A particle in a polyomino of 17 squares

· A · · · ·
B C D · E ·
F G H I J K
L M N O P Q

A to Q are unit squares. Bound the lowest eigenvalue λ of the continuum −∇² in the lettered region, with ψ = 0 on its walls. How is the kinetic energy shared between the directions?

Bounds, including the ranges in percent, are rounded outwards (lower ones down, upper ones up). Gaps and those ranges come from the printed bounds.

Enlarging the region lowers λ, so the enclosing 6×4 box gives λ ≥ π²(1/36 + 1/16) ≥ 0.8910. Rounding it into a disc of the same area 17 also lowers it (Faber–Krahn), so λ ≥ 2.4048²π/17 ≥ 1.068. Along a wall-to-wall chord of length ℓ, the kinetic energy is at least π²/ℓ² per unit probability. Summed over the axis-parallel chords through a point, 1/ℓ² is 1/36 + 1/16 = 13/144 in G and M; 1/36 + 1/9 = 5/36 in F, H, J, L, N and P; 1/16 + 1/9 = 25/144 in C; 1/9 + 1/9 = 2/9 in B and D; 1/36 + 1/4 = 5/18 in I, K, O and Q; 1/16 + 1 = 17/16 in A; and no less in E. So λ ≥ 13π²/144 ≥ 0.8910.

The inscribed 3×3 rectangle BCDFGHLMN gives λ ≤ 2π²/9 ≤ 2.194. A better trial state mixes the normalized ground states of two rectangles, each extended by zero: u₁ on BCDFGHLMN (3×3, level 2.194) and u₂ on FGHIJKLMNOPQ (6×2, level 2.742). Where they overlap, (∫uᵢuⱼ, ∫∇uᵢ·∇uⱼ) is (0.486, 0.667) for u₁u₂. These are rounded to the safe side, and ψ = 2u₁ + u₂ has ∫ψ² ≥ 6.944 and ∫|∇ψ|² ≤ 14.186, so λ ≤ 2.043.

Hersch's method gives each shared edge its own number p, and adds p∫ψ² over that edge to the energy on one side and −p∫ψ² on the other, which changes nothing in total. Each square then separates into intervals with these Robin coefficients at their ends (∞ at walls), and λ is at least the lowest square's level. The table gives each interval's two coefficients and its ground state, with rounded constants and coordinates measured within the square, and adds up the exact levels, each rounded down.

square | x ends: ground state | y ends: ground state | level ≥
A | (∞, ∞): sin(πx) | (−2.86, ∞): sinh(2.84(1−y)) | 9.869 − 8.069 = 1.800
B | (∞, −0.94): sin(0.422x) | (−0.41, ∞): sin(1.26(1−y)) | 0.177 + 1.575 = 1.752
C | (0.94, 0.45): cos(1.10x − 0.71) | (−0.48, 2.86): sin(0.743(1−y) + 0.25) | 1.204 + 0.552 = 1.756
D | (−0.45, ∞): sin(1.22(1−x)) | (−0.9, ∞): sin(0.542(1−y)) | 1.479 + 0.294 = 1.773
E | (∞, ∞): sin(πx) | (−2.86, ∞): sinh(2.84(1−y)) | 9.869 − 8.069 = 1.800
F | (∞, −0.72): sin(0.891x) | (0.64, 0.41): cos(0.977y − 0.58) | 0.794 + 0.954 = 1.748
G | (0.72, 0.16): cos(0.872x − 0.69) | (0.61, 0.48): cos(0.997y − 0.55) | 0.760 + 0.994 = 1.754
H | (−0.16, 1.05): cos(0.743x + 0.21) | (0.47, 0.9): cos(1.09y − 0.41) | 0.551 + 1.197 = 1.748
I | (−1.05, 0.44): cosh(1.15(1−x) + 0.40) | (0.32, ∞): sin(1.75(1−y)) | −1.320 + 3.067 = 1.747
J | (−0.44, 1.38): sin(0.502(1−x) + 0.35) | (0.07, 2.86): sin(1.22(1−y) + 0.40) | 0.252 + 1.497 = 1.749
K | (−1.38, ∞): sinh(1.11(1−x)) | (0.28, ∞): sin(1.73(1−y)) | −1.231 + 2.996 = 1.765
L | (∞, −0.73): sin(0.876x) | (∞, −0.64): sin(1.00y) | 0.767 + 1.005 = 1.772
M | (0.73, 0.07): cos(0.816x − 0.73) | (∞, −0.61): sin(1.04y) | 0.665 + 1.082 = 1.747
N | (−0.07, 0.47): cos(0.568x + 0.12) | (∞, −0.47): sin(1.20y) | 0.323 + 1.431 = 1.754
O | (−0.47, 0.81): sinh(0.191(1−x) + 0.24) | (∞, −0.32): sin(1.34y) | −0.037 + 1.783 = 1.746
P | (−0.81, 1.04): sinh(0.755(1−x) + 0.92) | (∞, −0.07): sin(1.52y) | −0.571 + 2.325 = 1.754
Q | (−1.04, ∞): sinh(0.348(1−x)) | (∞, −0.28): sin(1.37y) | −0.121 + 1.874 = 1.753

Hence λ ≥ 1.746, set by O. Subdividing tightens this. Each row below uses the optimal p on its grid for the lower bound, and Rayleigh–Ritz with piecewise biquadratic functions for the upper one. Graded parts grow as 1:3:5:… from both ends.

parts per side | numbers p | functions | lower | upper | gap/upper | time
1 | 23 | 47 | 1.753 | 1.857 | 5.6% | 7 ms
2 equal | 114 | 229 | 1.790 | 1.846 | 3.0% | 20 ms
4 equal | 500 | 1001 | 1.815 | 1.841 | 1.4% | 50 ms
8 equal | 2088 | 4177 | 1.827 | 1.840 | 0.71% | 0.2 s
8 graded | 2088 | 4177 | 1.8325 | 1.8383 | 0.32% | 0.1 s
16 graded | 8528 | 17057 | 1.8364 | 1.8381 | 0.092% | 1.0 s

The certificate's 1.746 closes 88% of the gap between Faber–Krahn's 1.068 and the upper bound 1.8381.

Let T be the ground state's kinetic energy along the x axis. Multiplying that term by t is the same as dividing lengths along the axis by √t, and the new level is at most 1.8381 + (t − 1)T.

t | lower | upper | hence
0.25 | 1.1826 | 1.1848 | T ≤ 0.874
0.64 | 1.5637 | 1.5662 | T ≤ 0.763
0.81 | 1.6987 | 1.7014 | T ≤ 0.734
1.21 | 1.9717 | 1.9748 | T ≥ 0.636
1.44 | 2.1067 | 2.1101 | T ≥ 0.610
4 | 3.1501 | 3.1541 | T ≥ 0.437

With 1.8364 ≤ λ ≤ 1.8381, T is 34% to 40% of λ along x (the best trial state has 37.3%).